Bounds along a uniform stretch of CH⁵⁺

Two electrons move in the continuum around fixed nuclei: C and H are a distance R apart. In atomic units Ĥ = h₁ + h₂ + 1/r₁₂ + 6/R, with h = −∇²/2 − 6/r_C − 1/r_H, and the last term of Ĥ is the Coulomb energy among the centres. The point group is C∞v, of whose rotations about the z axis only multiples of 45° are used to sort the states. Enclose the lowest singlet and triplet at R = 0.25, 0.5, 0.8, 1.25, 2 and 2.5, and the two-electron levels between those sizes.

Bounds are rounded outwards (lower ones down, upper ones up), with a²L rounded down and the tangents' coefficients up. Gaps come from the printed numbers.

Certified lower bounds on the lowest few levels of h are:

R | 1σ | 2σ | 1π | 3σ
0.25 | −21.625 | −6.373 | −6.000 | −5.738
0.5 | −20.011 | −6.573 | −5.765 | −5.448
0.8 | −19.256 | −6.319 | −5.505 | −5.242
1.25 | −18.802 | −5.730 | −5.230 | −5.059
2 | −18.501 | −5.165 | −4.983 | −4.896
2.5 | −18.402 | −4.998 | −4.891 | −4.831

The electrons' repulsion is positive, so filling those levels gives a lower bound, called bare. Bazley's bound restores part of the repulsion, by the Cauchy–Schwarz inequality 1/r₁₂ ≥ (Q r₁₂ Q)⁻¹ on a set Q of orbital pairs. Correlated Gaussians give the upper bound. If that lies below Bazley's bound ρ on the next level of the same symmetry (or a later one, if several are treated together), their residual, weighted by the inverse kinetic energy, gives a third lower bound (Temple and Lehmann). The lowest singlet has no node and so is totally symmetric, while for other spins the lower bounds are taken over every symmetry and Gaussians are tried in the likeliest. The leading configurations' weights are uncertified. These first tables omit the Coulomb energy among the centres, and give in brackets the gap to the upper bound as a share of the trial function's mean electron repulsion W.

R | lowest singlet found | W | bare | Bazley | ρ | best enclosure
0.25 | ¹Σ⁺ (1σ)² 99% | 3.603 | −43.250 | −39.730 (6.4%) | −26.312 | [−39.4999992, −39.4999668] (0.00090%)
0.5 | ¹Σ⁺ (1σ)² 99% | 3.451 | −40.022 | −36.646 (6.7%) | −24.951 | [−36.4134696, −36.4134492] (0.00059%)
0.8 | ¹Σ⁺ (1σ)² 99% | 3.437 | −38.512 | −35.167 (7.3%) | −24.134 | [−34.9175967, −34.9175843] (0.00036%)
1.25 | ¹Σ⁺ (1σ)² 99% | 3.438 | −37.604 | −34.244 (6.9%) | −23.249 | [−34.00828455, −34.00827609] (0.00025%)
2 | ¹Σ⁺ (1σ)² 99% | 3.439 | −37.002 | −33.635 (6.6%) | −20.921 (above three levels) | [−33.406555, −33.406535] (0.00058%)
2.5 | ¹Σ⁺ (1σ)² 99% | 3.439 | −36.804 | −33.440 (6.8%) | −22.13 | [−33.2063940, −33.2063618] (0.00094%)

R | lowest triplet found | W | bare | Bazley | ρ | best enclosure
0.25 | ³Σ⁺ 1σ 2σ 95%, 1σ 3σ 3% | 1.402 | −27.998 | −26.523 (1.0%) | −26.158 | [−26.51210, −26.50855] (0.25%)
0.5 | ³Σ⁺ 1σ 2σ 98% | 1.358 | −26.584 | −25.176 (1.2%) | −24.277 | [−25.16119, −25.16016] (0.076%)
0.8 | ³Σ⁺ 1σ 2σ 98% | 1.229 | −25.575 | −24.302 (1.3%) | −23.322 | [−24.287318, −24.286629] (0.056%)
1.25 | ³Σ⁺ 1σ 2σ 96% | 1.095 | −24.532 | −23.377 (0.73%) | −22.685 | [−23.369867, −23.369014] (0.078%)
2 | ³Σ⁺ 1σ 2σ 89%, 1σ 3σ 8% | 1.044 | −23.666 | −22.542 (0.76%) | −22.207 | [−22.53537, −22.53406] (0.13%)
2.5 | ³Σ⁺ 1σ 2σ 81%, 1σ 3σ 16% | 1.042 | −23.400 | −22.279 (0.95%) | −22.027 | [−22.27488, −22.26906] (0.56%)

R | triplet − singlet with Bazley's bounds | with the best
0.25 | [12.9769668, 13.22145] | [12.9878668, 12.9914492]
0.5 | [11.2374492, 11.48584] | [11.2522592, 11.2533096]
0.8 | [10.6155843, 10.880371] | [10.6302663, 10.6309677]
1.25 | [10.63127609, 10.874986] | [10.63840909, 10.63927055]
2 | [10.864535, 11.10094] | [10.871165, 10.872495]
2.5 | [10.9273618, 11.17094] | [10.9314818, 10.9373340]

Scaling lengths by R turns R²Ĥ into a kinetic energy plus R times a fixed potential, so for the total energy R²E is concave. At each size a, adding the centres' unrounded energy gives totals L ≤ E ≤ U. Chords of a²L bound R²E from below, and the trial function, of kinetic energy T, gives the tangent a²T + a(U − T)R from above. U is raised by 0.0001, which covers the rounding of T for R ≥ a/2.

a | singlet [L, U] | T | a²L | tangent | halfway to the next size
0.25 | [−15.5000, −15.4998] | 34.8536 | −0.9688 | 2.1784 − 12.5883R | E(0.375) ∈ [−25.2, −18.0]
0.5 | [−24.4135, −24.4133] | 32.5695 | −6.1034 | 8.1424 − 28.4914R | E(0.65) ∈ [−28.0, −24.5]
0.8 | [−27.4176, −27.4174] | 32.3823 | −17.5473 | 20.7247 − 47.8397R | E(1.025) ∈ [−30.1, −26.9]
1.25 | [−29.2083, −29.2081] | 32.3998 | −45.6380 | 50.6247 − 77.0098R | E(1.625) ∈ [−31.7, −28.2]
2 | [−30.4066, −30.4064] | 32.4053 | −121.6264 | 129.6212 − 125.6234R | E(2.25) ∈ [−31.03, −30.22]
2.5 | [−30.8064, −30.8062] | 32.4059 | −192.5400 | 202.5369 − 158.0302R | —

a | triplet [L, U] | T | a²L | tangent | halfway to the next size
0.25 | [−2.5121, −2.5084] | 24.4067 | −0.1571 | 1.5255 − 6.7287R | E(0.375) ∈ [−12.3, −7.1]
0.5 | [−13.1612, −13.1600] | 23.3671 | −3.2903 | 5.8418 − 18.2635R | E(0.65) ∈ [−16.7, −14.3]
0.8 | [−16.7874, −16.7865] | 22.3059 | −10.7440 | 14.2758 − 31.2739R | E(1.025) ∈ [−19.0, −16.9]
1.25 | [−18.5699, −18.5689] | 21.3248 | −29.0155 | 33.3200 − 49.8671R | E(1.625) ∈ [−20.3, −18.0]
2 | [−19.5354, −19.5339] | 21.1405 | −78.1416 | 84.5620 − 81.3488R | E(2.25) ∈ [−19.99, −19.45]
2.5 | [−19.8749, −19.8689] | 21.2727 | −124.2182 | 132.9544 − 102.8540R | —